Local energies for hard-core bosons on a graph of six sites and seven bonds

The bonds ⟨ij⟩ are 1–2, 1–3, 2–3, 3–4, 3–5, 4–5, 5–6. N bosons, at most one to a site, have H = Σ [V nᵢnⱼ − t(bᵢ†bⱼ + bⱼ†bᵢ)]. Enclose the lowest eigenvalue E₀ for
  (a) N = 3; t = 2; V = 1
  (b) N = 3; t = 2 on 1–2, 3–4, 3–5 and 1 elsewhere; V = 6 on 3–5, 2 on 1–2, 3–4 and 4 elsewhere

Bounds are rounded outwards (lower ones down, upper ones up). Percentages come from the rounded numbers as printed.

(a) No off-diagonal element is positive, so by Perron–Frobenius some ground state is nonnegative and has every symmetry. Up to the site permutation (1 2), the amplitudes (with their weights) are ψ₁ on 111000 (1), ψ₂ on 110100 (1), ψ₃ on 110010 (1), ψ₄ on 110001 (1), ψ₅ on 101100 (2), ψ₆ on 101010 (2), ψ₇ on 101001 (2), ψ₈ on 100110 (2), ψ₉ on 100101 (2), ψ₁₀ on 100011 (2), ψ₁₁ on 001110 (1), ψ₁₂ on 001101 (1), ψ₁₃ on 001011 (1), ψ₁₄ on 000111 (1). The weight w counts the configurations that share an amplitude. H is symmetric for the squared norm Σ wψ², and ⟨H⟩ = Σ wψ(Hψ)/Σ wψ². On the amplitudes, H acts as
  (Hψ)₁ = 3ψ₁ − 2ψ₂ − 2ψ₃
  (Hψ)₂ = −2ψ₁ + ψ₂ − 2ψ₃ − 4ψ₅
  (Hψ)₃ = −2ψ₁ − 2ψ₂ + ψ₃ − 2ψ₄ − 4ψ₆
  (Hψ)₄ = −2ψ₃ + ψ₄ − 4ψ₇
  (Hψ)₅ = −2ψ₂ − 2ψ₆ − 2ψ₈
  (Hψ)₆ = −2ψ₃ − 2ψ₅ − 2ψ₇ − 2ψ₈
  (Hψ)₇ = −2ψ₄ − 2ψ₆ − ψ₇ − 2ψ₉ − 2ψ₁₀
  (Hψ)₈ = −2ψ₅ − 2ψ₆ − ψ₈ − 2ψ₉ − 2ψ₁₁
  (Hψ)₉ = −2ψ₇ − 2ψ₈ − 2ψ₉ − 2ψ₁₀ − 2ψ₁₂
  (Hψ)₁₀ = −2ψ₇ − 2ψ₉ − ψ₁₀ − 2ψ₁₃
  (Hψ)₁₁ = −4ψ₈ + 3ψ₁₁ − 2ψ₁₂
  (Hψ)₁₂ = −4ψ₉ − 2ψ₁₁ + ψ₁₂ − 2ψ₁₃ − 2ψ₁₄
  (Hψ)₁₃ = −4ψ₁₀ − 2ψ₁₂ + 2ψ₁₃ − 2ψ₁₄
  (Hψ)₁₄ = −2ψ₁₂ − 2ψ₁₃ + 2ψ₁₄
The row sums are −1, −7, −9, −5, −6, −8, −9, −9, −10, −7, −3, −9, −6, −2, so E₀ ≥ −10 (Gershgorin).

For any positive ψ, the lowest level is a weighted average of the entry-by-entry ratios Hψ/ψ, as the overlap of ψ with that nonnegative ground state shows. So the least ratio is a lower bound (Barta), while ⟨H⟩ is an upper bound. ψ = (2, 3, 4, 3, 4, 5, 5, 5, 6, 4, 3, 5, 3, 2) gives Hψ = (−8, −25, −32, −25, −26, −36, −41, −41, −50, −32, −21, −35, −24, −12), with ratios of about −4, −8.33, −8, −8.33, −6.5, −7.2, −8.2, −8.2, −8.33, −8, −7, −7, −8, −6. The least gives E₀ ≥ −25/3 ≥ −8.3334, and ⟨H⟩ = (−16 − 75 − 128 − 75 − 208 − 360 − 410 − 410 − 600 − 256 − 63 − 175 − 72 − 24)/(4 + 9 + 16 + 9 + 32 + 50 + 50 + 50 + 72 + 32 + 9 + 25 + 9 + 4) = −2872/371 ≤ −7.7412.

ψ = (3, 5, 7, 6, 6, 8, 10, 9, 12, 8, 5, 9, 6, 3) gives Hψ = (−15, −39, −53, −48, −44, −64, −78, −71, −96, −64, −39, −67, −44, −24), with ratios of about −5, −7.8, −7.57, −8, −7.33, −8, −7.8, −7.89, −8, −8, −7.8, −7.44, −7.33, −8. The least gives E₀ ≥ −8, and ⟨H⟩ = (−45 − 195 − 371 − 288 − 528 − 1024 − 1560 − 1278 − 2304 − 1024 − 195 − 603 − 264 − 72)/(9 + 25 + 49 + 36 + 72 + 128 + 200 + 162 + 288 + 128 + 25 + 81 + 36 + 9) = −9751/1248 ≤ −7.8133.

Hence −8 ≤ E₀ ≤ −7.8133, a gap of 2.4% of the trial energy's depth below the best unsymmetrized configuration (at 0). Numerically (uncertified) E₀ ≈ −7.8270, so the lower bound has 93% of the slack.

(b) Now
  (Hψ)₁ = 10ψ₁ − 2ψ₂ − 2ψ₃
  (Hψ)₂ = −2ψ₁ + 2ψ₂ − ψ₃ − 2ψ₅
  (Hψ)₃ = −2ψ₁ − ψ₂ + 2ψ₃ − ψ₄ − 2ψ₆
  (Hψ)₄ = −ψ₃ + 2ψ₄ − 2ψ₇
  (Hψ)₅ = −ψ₂ + 4ψ₅ − ψ₆ − 2ψ₈
  (Hψ)₆ = −ψ₃ − ψ₅ + 8ψ₆ − ψ₇ − 2ψ₈
  (Hψ)₇ = −ψ₄ − ψ₆ + 2ψ₇ − 2ψ₉ − 2ψ₁₀
  (Hψ)₈ = −2ψ₅ − 2ψ₆ + 2ψ₈ − ψ₉ − ψ₁₁
  (Hψ)₉ = −2ψ₇ − ψ₈ − 2ψ₉ − ψ₁₀ − ψ₁₂
  (Hψ)₁₀ = −2ψ₇ − ψ₉ + 2ψ₁₀ − ψ₁₃
  (Hψ)₁₁ = −2ψ₈ + 12ψ₁₁ − ψ₁₂
  (Hψ)₁₂ = −2ψ₉ − ψ₁₁ + 2ψ₁₂ − ψ₁₃ − 2ψ₁₄
  (Hψ)₁₃ = −2ψ₁₀ − ψ₁₂ + 10ψ₁₃ − 2ψ₁₄
  (Hψ)₁₄ = −2ψ₁₂ − 2ψ₁₃ + 8ψ₁₄
The row sums are 6, −3, −4, −1, 0, 3, −4, −4, −7, −2, 9, −4, 5, 4, so E₀ ≥ −7.

ψ = (1, 1, 2, 2, 1, 1, 3, 2, 6, 2, 1, 3, 1, 1) gives Hψ = (4, −4, −3, −4, −2, −2, −13, −7, −25, −9, 5, −10, 1, 0), with ratios of about 4, −4, −1.5, −2, −2, −2, −4.33, −3.5, −4.17, −4.5, 5, −3.33, 1, 0. The least gives E₀ ≥ −9/2 = −4.5, and ⟨H⟩ = (4 − 4 − 6 − 8 − 4 − 4 − 78 − 28 − 300 − 36 + 5 − 30 + 1)/(1 + 1 + 4 + 4 + 2 + 2 + 18 + 8 + 72 + 8 + 1 + 9 + 1 + 1) = −122/33 ≤ −3.6969.

ψ = (1, 2, 2, 4, 2, 2, 10, 5, 20, 7, 2, 8, 2, 2) gives Hψ = (2, −4, −8, −14, −6, −8, −40, −20, −80, −28, 6, −32, −6, −4), with ratios 2, −2, −4, −3.5, −3, −4, −4, −4, −4, −4, 3, −4, −3, −2. The least gives E₀ ≥ −4, and ⟨H⟩ = (2 − 8 − 16 − 56 − 24 − 32 − 800 − 200 − 3200 − 392 + 12 − 256 − 12 − 8)/(1 + 4 + 4 + 16 + 8 + 8 + 200 + 50 + 800 + 98 + 4 + 64 + 4 + 4) = −998/253 ≤ −3.9446.

Hence −4 ≤ E₀ ≤ −3.9446, a gap of 1.4% of the trial energy's depth below the best unsymmetrized configuration (at 0). Numerically E₀ ≈ −3.9650, so the lower bound has 63% of the slack.